The ³M terms of f⁶ with a reversed quadrupole force: a test of Hund's first rule by pair counting

Six electrons occupy the 14 states of one l = 3 shell, without spin–orbit coupling. They interact with the Slater–Condon parameters F₂ = −20, F₄ = 9 and F₆ = 1 (F₂ = F²/225, F₄ = F⁴/1089, F₆ = F⁶/7361.64, and F⁰ is dropped). Bound E, the lowest of the three ³M terms, and compare it with the term that Hund's rules pick.

Bounds are rounded outwards (lower ones down, upper ones up). Gaps and percentages come from the printed numbers.

H = Σ V_λ n_λ, where n_λ counts the pairs of orbital angular momentum λ, and the V_λ for λ = 0, 1, … are
¹S: 60 F₂ + 198 F₄ + 1716 F₆ = 2298
³P: 45 F₂ + 33 F₄ − 1287 F₆ = −1890
¹D: 19 F₂ − 99 F₄ + 715 F₆ = −556
³F: −10 F₂ − 33 F₄ − 286 F₆ = −383
¹G: −30 F₂ + 97 F₄ + 78 F₆ = 1551
³H: −25 F₂ − 51 F₄ − 13 F₆ = 28
¹I: 25 F₂ + 9 F₄ + F₆ = −418
Hund's term ⁷F occurs once and contains the determinant with m = 3, 2, 1, 0, −1, −2 up. That has n₁ = 15/7, n₃ = 5 and n₅ = 55/7, so E(⁷F) = −5745.

Minimizing ⟨H⟩ over mean n_λ ≥ 0, under conditions that every state obeys, bounds E from below. Of the 15 pairs, spin 1 makes Y = n₁ + n₃ + n₅ = S(S + 1)/2 + 3·6·4/8 = 10 triplets. L = 9 fixes X = 2 n₁ + 6 n₂ + 12 n₃ + 20 n₄ + 30 n₅ + 42 n₆ at 90 + 6·4·12 = 378. So E ≥ −10852, at n₁ = 33/7, n₅ = 37/7 and n₆ = 5. The squares of the charge and spin multipoles of rank k ≤ 6 can't be negative: G_k = 6 + 2 Σ R_k n_λ ≥ 0 and G′_k = 18 + 2 (Σ_(λ odd) − 3 Σ_(λ even)) R_k n_λ ≥ 0, with the 6j symbol R_k = 7(−1)^λ{3 3 λ; 3 3 k}. With v particles unpaired (the seniority), the quasi-spin Casimir gives n₀ = (6 − v)(10 − v)/28. The levels divide into 1 with v = 4 and 2 with v = 6, so n₀ ≤ 3/7.

Each step imposes the violated condition that raises the bound most. Bounds come from the unrounded minima.
1. G′₁ = 18 + (36 n₀ − 11 n₁ + 27 n₂ − 6 n₃ + 6 n₄ + 3 n₅ − 27 n₆)/6 is −10.5 there. Imposing G′₁ ≥ 0 gives E ≥ −8815, at n₁ = 201/56, n₂ = 7/8, n₅ = 359/56 and n₆ = 33/8. In its place, G₆ (which was −1.1) would give −9880 and G₃ (which was −2.3) would give −9893.
2. G₃ = 6 − (6 n₀ + 3 n₁ − n₂ − 3 n₃ − n₄ + 3 n₅ − n₆)/3 is −7/3 there. Imposing G₃ ≥ 0 gives E ≥ −7856, at n₁ = 159/56, n₂ = 7/8, n₃ = 7/6, n₅ ≈ 5.99 and n₆ = 33/8.
Now all 12 hold. The linear program's multipliers give a certificate, in which no term after the first is negative in this sector. Using Σ n_λ = 15,
H = −7856 + 3836 n₀ + (6160/3) n₄ + 194 G′₁ + 411 G₃ + 652 (Y − 10) + (157/3) (X − 378) ≥ −7856.

The best ³M vector in 5 determinants, with n_λ ≈ 0.07, 1.29, 0.64, 2.67, 0.98, 6.04, 3.30, gives E ≤ −3341. Its excess of 4515 over −7856 comes from the certificate's terms (multiplier times value in the unrounded state), led by (6160/3)·0.984 for n₄ (45%), 411·2.84 for G₃ (26%), 194·5.44 for G′₁ (23%) and 3836·0.0709 for n₀ (6%). The linear program (2 ms) leaves a gap of 188% of 2404, that vector's distance to ⁷F. For O cubic in the fermion operators, O†O + OO† ≥ 0 has no three-body part. These T1 and T2 conditions (70 ms) raise the bound to −4678 (gap 56%).
So 1067 ≤ E − E(⁷F) ≤ 2404, with the lower bound from the run with T1 and T2, whose own certificate isn't printed. The ³M terms obey Hund's first rule, though the linear program alone can't show it.

Lower and upper bounds on the lowest term of each of these types, measured from ⁷F:
term | how many | linear program | + T1, T2 | at most
³F | 9 | −5636 | −3719 | −1997
³G | 7 | −5449 | −3278 | −525
³H | 9 | −5214 | −2662 | −965
³I | 6 | −4623 | −1922 | 328
³K | 6 | −3891 | −1058 | 571
³L | 3 | −3053 | −67 | 1670
³M | 3 | −2111 | 1067 | 2404
³N | 1 | −1065 | 2333 | 4368
³O | 1 | 87 | 3796 | 4577